Building a superpotential for the attractive Hellmann potential in four dimensions, one function at a time

In the continuum in four dimensions, H = −½∇² + V(r) in atomic units, with V(r) = −(1 + 0.5e^(−5r))/r. Bound the lowest level E with ℓ = 0 and with ℓ = 2 by factorizing H. Errors are relative to the binding energy.

Bounds are rounded outwards (lower ones down, upper ones up). Errors come from the printed numbers, unless stated otherwise.

For ℓ = 0 and any φ(r), let A = d/dr − 3/(2r) + φ. On reduced radial functions H = ½A†A + L, where L = V + ½(φ′ + 3φ/r − φ²), so E ≥ inf L (Barta), as A†A ≥ 0. If the solution of Au = 0 has a finite norm and energy, it gives the upper bound ⟨L⟩. Maximizing inf L is a convex problem. Of 27 candidate terms, each step adds the one that does best and can be rounded and proved in interval arithmetic, with near ties going to the shorter formula. A few of the others, picked by rank, are compared with it, using unrounded and uncertified optima. The tables give each step's bounds, L at a few radii, and the time to round and prove the lower bound. Errors are measured from the middle of the node count's interval.

1. Alone, 1/(5 + r) leaves an error of 21%. Using e^(−0.1r) instead would make it 1.1 times as large, and using 1/√r instead would make it 2.1 times as large. With φ = 5/(5 + r), L = −1/r + 7.5/(r(5 + r)) − 15/(5 + r)² − 0.5e^(−5r)/r ≥ −0.271, tightest at r ≈ 2.1. Here u = r^(3/2) (5 + r)⁻⁵.
2. Adding r e^(−r) removes 69% of the error. That gain would be 87% as large with r/(1 + r²), 19% with a constant and 2.4% with 1/√r. With φ = 6.4/(5 + r) − 0.77r e^(−r), L = −1/r + 9.6/(r(5 + r)) − 23.68/(5 + r)² − 1.54e^(−r) + 0.385r e^(−r) + 4.928r e^(−r)/(5 + r) − 0.29645r²e^(−2r) − 0.5e^(−5r)/r ≥ −0.239, tightest at r ≈ 1.3 and 3.5. Here u = r^(3/2) (5 + r)^(−6.4) exp(−0.77e^(−r) − 0.77r e^(−r)).
3. Adding r/√(100 + r²) removes 62% of the error. That gain would be 92% as large with r/(100 + r²), 89% with r e^(−0.01r²) and under 1% with 1/r. With φ = 5/(5 + r) − 0.37r e^(−r) + 0.4r/√(100 + r²), φ′ = −5/(5 + r)² + 0.37(r − 1)e^(−r) + 40/(100 + r²)^(3/2) and L ≥ −0.23, tightest at r ≈ 1.4 and 3.9.
4. Adding r/(1 + r²) removes 54% of the error. That gain would be 91% as large with r e^(−0.25r²). With φ = 5/(5 + r) − 0.04r e^(−r) + 0.524r/√(100 + r²) − 0.295r/(1 + r²), φ′ = −5/(5 + r)² + 0.04(r − 1)e^(−r) + 52.4/(100 + r²)^(3/2) + 0.295(1 + r)(r − 1)/(1 + r²)² and L ≥ −0.227, tightest at r ≈ 1.4, 3.0 and 9.5.

A validated node count gives −0.224413 < E < −0.224412.
step | lower | error | upper | error | L(0.5) | L(1.5) | L(2.7) | L(4.5) | L(8) | time
1 | −0.271 | 21% | −0.211 | 6.0% | 0.149 | −0.253 | −0.263 | −0.213 | −0.142 | 10 ms
2 | −0.239 | 6.5% | −0.2221 | 1.0% | 0.053 | −0.237 | −0.235 | −0.233 | −0.171 | 20 ms
3 | −0.23 | 2.5% | −0.22419 | 0.099% | −0.0840 | −0.2296 | −0.2277 | −0.2293 | −0.2117 | 80 ms
4 | −0.227 | 1.2% | −0.22430 | 0.050% | −0.1242 | −0.2268 | −0.2269 | −0.2264 | −0.2266 | 0.1 s

Refitting without one term multiplies the final unrounded error by ∞ (1/(5 + r)), 1.1 (r e^(−r)), 5.5 (r/√(100 + r²)) and 2.2 (r/(1 + r²)). At step 2 the dual optimum (uncertified), the lowest-energy distribution that these terms can't rule out, puts probabilities 0.43 and 0.57 at r ≈ 1.35 and 3.45. Its ⟨r⟩ ≈ 2.55 and ⟨V⟩ ≈ −0.484 compare with the true 2.96 and −0.454.

For ℓ = 2, L = V + ½(φ′ + 7φ/r − φ²).

1. Alone, 1/(20 + r) leaves an error of 11%. Using e^(−0.02r) instead would make it 1.2 times as large, and using 1/√r instead would make it 1.4 times as large. With φ = 9/(20 + r), L = −1/r + 31.5/(r(20 + r)) − 45/(20 + r)² − 0.5e^(−5r)/r ≥ −0.0454, tightest at r ≈ 11. Here u = r^(7/2) (20 + r)⁻⁹.
2. Adding r e^(−0.2r) removes 82% of the error. That gain would be 96% as large with r/(25 + r²). With φ = 12.3/(20 + r) − 0.087r e^(−0.2r), L = −1/r − 0.348e^(−0.2r) + 0.0087r e^(−0.2r) − 0.0037845r²e^(−0.4r) + 43.05/(r(20 + r)) + 1.0701r e^(−0.2r)/(20 + r) − 81.795/(20 + r)² − 0.5e^(−5r)/r ≥ −0.04163, tightest at r ≈ 17. Here u = r^(7/2) (20 + r)^(−12.3) exp(−2.175e^(−0.2r) − 0.435r e^(−0.2r)).
3. Adding r e^(−0.02r) removes 60% of the error. That gain would be 99% as large with r/(2500 + r²). With φ = 8.6/(20 + r) − 0.035r e^(−0.2r) + 0.00604r e^(−0.02r), φ′ = −8.6/(20 + r)² + 0.007(r − 5)e^(−0.2r) + 0.0001208(50 − r)e^(−0.02r) and L ≥ −0.04114, tightest at r ≈ 8.5 and 18.

A validated node count gives −0.0408164 < E < −0.0408163.
step | lower | error | upper | error | L(4) | L(9) | L(13) | L(19) | L(30) | time
1 | −0.0454 | 11% | −0.0388 | 4.9% | −3×10⁻¹⁰ | −0.0439 | −0.0448 | −0.0397 | −0.0303 | 20 ms
2 | −0.04163 | 2.0% | −0.04069 | 0.31% | −0.01638 | −0.04149 | −0.04135 | −0.04142 | −0.03600 | 50 ms
3 | −0.04114 | 0.79% | −0.040799 | 0.043% | −0.02894 | −0.04112 | −0.04099 | −0.04111 | −0.03895 | 90 ms

At step 2 the dual optimum (uncertified), the lowest-energy distribution that these terms can't rule out, puts probabilities 0.39 and 0.61 at r ≈ 8.33 and 16.8. Its ⟨r⟩ ≈ 13.5 and ⟨V⟩ ≈ −0.0831 compare with the true 14.0 and −0.0816.

These factorizations alone put the excitation energy between 0.1831 and 0.1863.